Weighted clusters for the mixed-spin (1, 1/2) Heisenberg model on a bond-depleted kagome lattice, J = (−0.6, 1, 0.2, 1)

Spins 1 (A and B sites) and 1/2 (C sites) sit on an infinite kagome lattice with 1/3 of its bonds removed. Its 2D cell has six sites (A1, A2, B1, B2, C1, C2), and C2(0,1) is C2 shifted by (0,1) cells. Each cell's eight bonds form four symmetry classes:
class 1, J₁ = −0.6: A1–C2, A2–C1 (making dimers)
class 2, J₂ = 1: A1–C1, A2–C2(0,1) (making dimers)
class 3, J₃ = 0.2: A1–B2(−1,0), A2–B1 (making dimers)
class 4, J₄ = 1: B1–B2, B1–B2(0,1) (making chains)
H = Σ J Sᵢ·Sⱼ counts each bond once, with ħ = 1. Bound the ground-state energy per site, e.

Bounds are rounded outwards (lower ones down, upper ones up). Unless stated otherwise, gaps and percentages come from the printed numbers.

Let c₁, c₂, c₃, c₄ be the means of ⟨S·S⟩ over each class. Then e = −0.2 c₁ + (1/3)c₂ + (1/15)c₃ + (1/3)c₄. Adding angular momenta shows −c₁ ≥ −1/2 on a bond, c₂ ≥ −1 on a bond, 2c₄ ≥ −3 on a two-arm star (B1, B2, B2(0,1)) and c₃ + 2c₄ ≥ −4 on a three-arm star (B1, A2, B2, B2(0,1)). Multiplying by 0.2, 1/3, 0.1 and 1/15 and summing gives e ≥ −1.0000.

Any state bounds e from above. These repeat a unit along the given cell vectors, perhaps with commuting or disjoint gates on top, so that interval arithmetic can evaluate them on the infinite lattice.
optimized unit | repeated by | e ≤
six unentangled spins | (1,0) (0,1) | −0.6666
six spins with 8 commuting gates exp(−iθSᶻSᶻ), one a bond, in local axes | (1,0) (0,1) | −0.8447
one 10-site, one 8-site and one 6-site cluster | (1,2) (1,−2) | −0.8582
one 10-site, one 8-site and one 6-site cluster joined by one 3-site gate | (1,2) (1,−2) | −0.8729

For Anderson's cluster bound, spread one cell's total couplings, −1.2 for c₁, 2 for c₂, 0.4 for c₃ and 2 for c₄, over the matching terms in a cluster, to make an operator W. Averaged over its symmetry copies, ⟨W⟩ = 6e in the ground state, so e ≥ λ/6 for its lowest eigenvalue λ. The weights can be tuned, and other terms added with weights that cancel over equivalent places, since neither changes that average. These are five of 35 clusters tried with tuned weights, each the best trade-off of bound and simplicity in its size range, except IV, picked as a weaker contrast:
I, A1 with its three neighbours and two further sites: A1, C1, B2(−1,0), C2, B1(−1,−1), B1(−1,0)
II, A1 with its three neighbours and three further sites: A1, C1, B2(−1,0), C2, B1(−1,−1), B1(−1,0), A2(0,−1)
III, A1 with its three neighbours and five further sites: A1, C1, B2(−1,0), C2, B1(−1,−1), B1(−1,0), A2(0,−1), A2, B2(−1,−1)
IV, a class-2 bond with its three neighbours and five further sites: A1, C1, C2, B2(−1,0), A2, C2(0,1), B1(−1,−1), A2(0,−1), B1, C1(0,−1)
V, A1 with its three neighbours and seven further sites: A1, C1, B2(−1,0), C2, B1(−1,−1), B1(−1,0), A2(0,−1), A2, B2(−1,−1), C2(0,1), C1(0,−1)

The table has certified lower bounds on e, with the number of free weights in brackets. The gap is from a row's best bound to the best trial state's energy, relative to that energy's magnitude, 0.8729.
cluster | sites | bonds by class | equal weights | tuned weights | added pair terms | added four-site terms | gap | seconds
I | 6 | 1+1+1+2 | −0.9495 | −0.9495 (1) | −0.9495 (2) | none free | 8.8% | <0.1
II | 7 | 1+2+1+2 | −0.9399 | −0.9399 (2) | −0.9399 (3) | none free | 7.7% | <0.1
III | 9 | 2+2+1+3 | −0.9473 | −0.9274 (4) | −0.9248 (14) | none free | 5.9% | 2
IV | 10 | 3+3+2+1 | −1.1117 | −1.0759 (5) | −1.0750 (18) | not run | 23% | 2
V | 11 | 3+3+1+3 | −0.9523 | −0.9258 (6) | −0.9225 (25) | not run | 5.7% | 27
On V, tuned weights close 33% of the gap from −0.9523 and added pair terms 4.2%. The 9 sites of III beat the 10 of IV by 0.1502.

Number the sites of III from 1 to 9. Each row's terms share its weight evenly.
for | terms | equal weight | mean in a ground state of that W | tuned weight
c₁ | 1–4 | −0.6 | 0.331 | −0.7
c₁ | 2–8 | −0.6 | 0.401 | −0.5
c₂ | 1–2 | 1 | −0.920 | 1.4
c₂ | 4–7 | 1 | −0.975 | 0.6
c₃ | 1–3 | 0.4 | −0.921 | 0.4
c₄ | 3–5 | 2/3 | −1.114 | 1
c₄ | 3–6 | 2/3 | −1.614 | 0.8
c₄ | 5–9 | 2/3 | −1.744 | 0.2
Equal weights let c₄ be −1.744 on 5–9 but −1.114 on the equivalent 3–5. Tuning gives these two terms the weights 0.20 and 1.0, and both means become −1.453 in a mixture of the tuned W's lowest states. For total Sᶻ = 0, 1, 2, 3, 4, W's lowest levels are −5.5648, −5.5648, −5.4323, −5.2023, −4.8684, and no other sector goes below the least of them. With these rounded weights, interval Cholesky factorization proves W ≥ −5.5649, so e ≥ −0.9275. The table's −0.9274 comes from a separate certificate, with the weights tuned to seven decimals.

That optimum still tells apart operators that the lattice makes equivalent. Added terms equalize the sets (a) and (b) in turn, each the best of up to four tried, using two of the ten further free weights.
set | added terms | mean just before its turn | weight
(a) | S·S on 5–7 | −0.643 | 0.09
(a) | S·S on 6–8 | −0.901 | −0.09
(b) | S·S on 3–8 | 0.568 | −0.11
(b) | S·S on 7–9 | 0.723 | 0.11
The eight earlier weights are now −0.7, −0.5, 1.4, 0.6, 0.4, 1, 0.78, 0.22. With this rounding, W ≥ −5.5495, so e ≥ −0.9250, a gain of 0.0025. With unrounded weights, the two steps bring 33% and 67% of the gain. The table's −0.9248 comes from a separate certificate, with all 14 free weights tuned to seven decimals.

The best lower bound is the table's entry for V with added pair terms, whose certificate isn't printed. So −0.9225 ≤ e ≤ −0.8729, which is 0.2063 to 0.2559 below the unentangled state's −0.6666. Quantum Monte Carlo on 960 sites at temperature 1/20 gives an uncertified −0.8863 ± 0.0002, 73% of the way from the lower bound to the upper.
uncertified mean | optimum of cluster V | best trial state | difference × coefficient in e
c₁ | 0.3538 | 0.3235 | 0.0061
c₂ | −0.9496 | −0.9388 | 0.0036
c₃ | −0.7685 | −0.6123 | 0.0104
c₄ | −1.4518 | −1.3634 | 0.0295
The last column adds up to 0.0496, which is cluster V's gap.

Retuning cluster III, without added terms, at other values of J₃ gives these bounds, beside its uncertified means:
J₃ | e ≥ | c₁ | c₂ | c₃ | c₄
−0.4 | −0.9717 | 0.37 | −0.93 | 0.80 | −1.45
−0.2 | −0.9228 | 0.37 | −0.95 | 0.64 | −1.47
0 | −0.8960 | 0.37 | −0.96 | 0.00 | −1.50
0.4 | −0.9915 | 0.37 | −0.93 | −1.09 | −1.39
0.6 | −1.0699 | 0.37 | −0.91 | −1.25 | −1.33
1 | −1.2494 | 0.37 | −0.87 | −1.43 | −1.23
Used as a trial state at another J₃, the original ground state has energy e + ((1/3)c₃)(J₃ − 0.2), which can't be below that row's bound. Since e ≤ −0.8729, J₃ = 1 gives c₃ ≥ (−1.2494 + 0.8729)/(4/15) ≥ −1.412 and J₃ = 0 gives c₃ ≤ (−0.8960 + 0.8729)/(−1/15) ≤ 0.347.